Free energy of the repulsive lattice gas on the cubic net of linked octahedra with two types of bond

The infinite cubic net of linked octahedra has sites A to F in each cell (x,y,z). With a bare letter meaning cell 0, the bonds of type 1 are the translates of A–B, A–C, A–D, A–E, B–C, B–D, B–F, C–E, C–F, D–E, D–F and E–F; those of type 2 are the translates of A–F(0,0,−1), B–E(0,−1,0) and C–D(−1,0,0). Each site holds n = 0 or 1 particles. The Boltzmann weight has a factor (1/4)^(nᵢnⱼ) for each bond of type 1, (5/6)^(nᵢnⱼ) for each bond of type 2 and (1/3)^nᵢ for each site. Z sums these weights on a box of N sites with free boundaries. Bound p = lim (ln Z)/N, which is −βf per site.

Bounds are rounded outwards (lower ones down, upper ones up). Gaps and percentages come from the printed numbers.

Give the states 0, 1 independent probabilities (13/15, 2/15) on every site. By Gibbs–Bogoliubov, p is at least any state's entropy plus its mean log weight, here 0.3927 + 0.0356 ln(1/4) + 0.0089 ln(5/6) + (2/15) ln(1/3), so p ≥ 0.1952.

Order the sites by z, then y, then x, then letter, and write the weight as a product of one factor W per site, which depends on that site and on a few earlier ones, its shield. Summing over the last site turns its W into a number R(shield), and so on backwards, so each site multiplies Z by between min R and max R. Moving a positive factor from some sites in one W to their translates in another leaves p unchanged, and can make R more even. Each site is numbered 0, and its shield 1, 2, … is the first k of its list, but always includes those before the semicolon, with which it interacts.
A: F(0,0,−1); D(−1,0,0), E(0,−1,0), F(0,1,−1), F(1,0,−1), E(1,−1,0)
B: A, E(0,−1,0); D(−1,0,0), E(1,−1,0), F(1,0,−1), F(0,1,−1)
C: B, A, D(−1,0,0); F(0,1,−1), E(1,−1,0), F(1,0,−1)
D: B, A; C, E(1,−1,0), F(1,0,−1), F(0,1,−1)
E: D, C, A; B, F(0,1,−1), F(1,1,−1)
F: E, D, C, B; F(−1,0,0), F(0,−1,0)

With nothing moved, only the sites that interact with site 0 matter.
A: W = (5/6)^(n₀n₁) · (1/3)^n₀, so R(0) = 1 + 1/3 = 4/3, R(1) = 1 + 5/18 = 23/18.
B: W = (1/4)^(n₀n₁) · (5/6)^(n₀n₂) · (1/3)^n₀, so R(00) = 1 + 1/3 = 4/3, R(01) = 1 + 5/18 = 23/18, R(10) = 1 + 1/12 = 13/12, R(11) = 1 + 5/72 = 77/72.
C: W = (1/4)^(n₀n₁ + n₀n₂) · (5/6)^(n₀n₃) · (1/3)^n₀, so R(000) = 1 + 1/3 = 4/3, R(001) = 1 + 5/18 = 23/18, R(010) = R(100) = 1 + 1/12 = 13/12, R(011) = R(101) = 1 + 5/72 = 77/72, R(110) = 1 + 1/48 = 49/48, R(111) = 1 + 5/288 = 293/288.
D: W = (1/4)^(n₀n₁ + n₀n₂) · (1/3)^n₀, so R(00) = 1 + 1/3 = 4/3, R(01) = R(10) = 1 + 1/12 = 13/12, R(11) = 1 + 1/48 = 49/48.
E: W = (1/4)^(n₀n₁ + n₀n₂ + n₀n₃) · (1/3)^n₀, so R(000) = 1 + 1/3 = 4/3, R(001) = R(010) = R(100) = 1 + 1/12 = 13/12, R(011) = R(101) = R(110) = 1 + 1/48 = 49/48, R(111) = 1 + 1/192 = 193/192.
F: W = (1/4)^(n₀n₁ + n₀n₂ + n₀n₃ + n₀n₄) · (1/3)^n₀, so R(0000) = 1 + 1/3 = 4/3, R(0001) = R(0010) = R(0100) = R(1000) = 1 + 1/12 = 13/12, R(0111) = R(1011) = R(1101) = R(1110) = 1 + 1/192 = 193/192, R(1111) = 1 + 1/768 = 769/768, and otherwise R = 49/48.
Hence 23/18 × 77/72 × 293/288 × 49/48 × 193/192 × 769/768 ≤ e^(6p) ≤ 4/3 × 4/3 × 4/3 × 4/3 × 4/3 × 4/3, and 0.059 ≤ p ≤ 0.288.

At k = 1, move factors from 1 of B to 0 of A; 2 of C to 0 of A; 1 of C to 0 of B; 2 of D to 0 of A; 1 of D to 0 of B; 3 of F to 0 of C; 1 of F to 0 of E; 1,2 of D to 0,1 of B and 1,3 of F to 0,2 of E.
A: W = (5/6)^(n₀n₁) · (1/3)^n₀ · (6/7)^n₀ · (17/19)^n₀ · (9/11)^n₀, so R(0) = 1 + 0.209 = 1.209, R(1) = 1 + 0.174 = 1.174.
B: W = (1/4)^(n₀n₁) · (5/6)^(n₀n₂) · (1/3)^n₀ · (7/6)^(n₀n₁ + n₁) · (17/19)^n₀ · (9/11)^n₀, so R(00) = 1 + 0.244 = 1.244, R(01) = 1 + 0.203 = 1.203, R(10) = 1.167 + 0.083 = 1.250, R(11) = 1.167 + 0.069 = 1.236.
C: W = (1/4)^(n₀n₁ + n₀n₂) · (5/6)^(n₀n₃) · (1/3)^n₀ · (19/17)^(n₁ + n₂) · (9/11)^n₀, so R(000) = 1 + 0.273 = 1.273, R(001) = 1 + 0.227 = 1.227, R(010) = R(100) = 1.118 + 0.076 = 1.194, R(011) = R(101) = 1.1176 + 0.0635 ≈ 1.181, R(110) = 1.249 + 0.021 = 1.270, R(111) = 1.249 + 0.018 = 1.267.
D: W = (1/4)^(n₀n₁ + n₀n₂) · (1/3)^n₀ · (11/9)^(n₁ + n₂) · (6/7)^(n₁n₂), so R(00) = 1 + 1/3 = 4/3, R(01) = R(10) = 11/9 + 11/108 = 143/108, R(11) = 242/189 + 121/4536 = 847/648.
E: W = (1/4)^(n₀n₁ + n₀n₂ + n₀n₃) · (1/3)^n₀ · (9/11)^n₀ · (3/2)^(n₀n₂), so R(000) = 1 + 0.273 = 1.273, R(001) = R(100) = 1 + 0.068 = 1.068, R(010) = 1 + 0.102 = 1.102, R(011) = R(110) = 1 + 0.026 = 1.026, R(101) = 1 + 0.017 = 1.017, R(111) = 1 + 0.006 = 1.006.
F: W = (1/4)^(n₀n₁ + n₀n₂ + n₀n₃ + n₀n₄) · (1/3)^n₀ · (11/9)^(n₁ + n₃) · (2/3)^(n₁n₃), so R(0000) = 1 + 0.333 = 1.333, R(0001) = R(0100) = 1.083, R(0010) = R(1000) = 1.324, R(0101) = 1.021, R(0111) = R(1101) = 1.229, R(1010) = 1.017, R(1011) = R(1110) = 1.001, R(1111) = 0.9959 + 0.0013 = 0.9972, and otherwise R = 1.248.
Hence, rounding outwards, 1.174 × 1.203 × 1.181 × 847/648 × 1.006 × 0.9971 ≤ e^(6p) ≤ 1.210 × 1.250 × 1.273 × 4/3 × 1.273 × 1.334, and 0.130 ≤ p ≤ 0.246.

Next, arbitrary moved factors are optimized for each side separately, the lower one by a local search. The upper bound is then the Markov entropy decomposition, which replaces the entropy per site by that of a site given its shield. Gaps are relative to Δ = p + 0.5721, the gain over uniformly random states, which is 0.788 at the midpoint of the best bounds.
k | shield states | p ≥ | p ≤ | gap/Δ | time
1 | 42 | 0.213 | 0.225 | 1.5% | 0.2 s
2 | 44 | 0.213 | 0.225 | 1.5% | 0.2 s
3 | 56 | 0.2152 | 0.2188 | 0.46% | 0.1 s
4 | 96 | 0.216003 | 0.216019 | 0.0020% | 0.2 s
6 | 384 | 0.216013657 | 0.216013754 | 1.2×10⁻⁵% | 0.3 s

The Bethe approximation, 0.2182, lies 0.28% of Δ above the best upper bound. At k = 6, the upper bound is 0.288 with nothing moved, 0.2426 with one-site factors, 0.216133 with pairs, 0.21602087 with triples and 0.216013754 with four-site factors, as with all factors.

The local distribution that attains the k = 6 upper bound has, uncertified, ⟨nᵢnⱼ⟩ = 0.009 on type 1, ⟨nᵢnⱼ⟩ = 0.020 on type 2 and ⟨nᵢ⟩ = 0.152, against 0.018, 0.018 and 0.133 in the product state. With the weight (1/3)^(nᵢ) changed to w^(nᵢ), the bounds on p are these.
w | product state ≥ | k = 6 ≥ | k = 6 ≤
1/8 | 0.094 | 0.10151566 | 0.10151568
1/5 | 0.135 | 0.14802041 | 0.14802044
1/4 | 0.159 | 0.17533648 | 0.17533653
1/3 | 0.195 | 0.21601365 | 0.21601376
2/5 | 0.220 | 0.24513929 | 0.24513945
1/2 | 0.255 | 0.28445694 | 0.28445720
2/3 | 0.305 | 0.34127695 | 0.34127742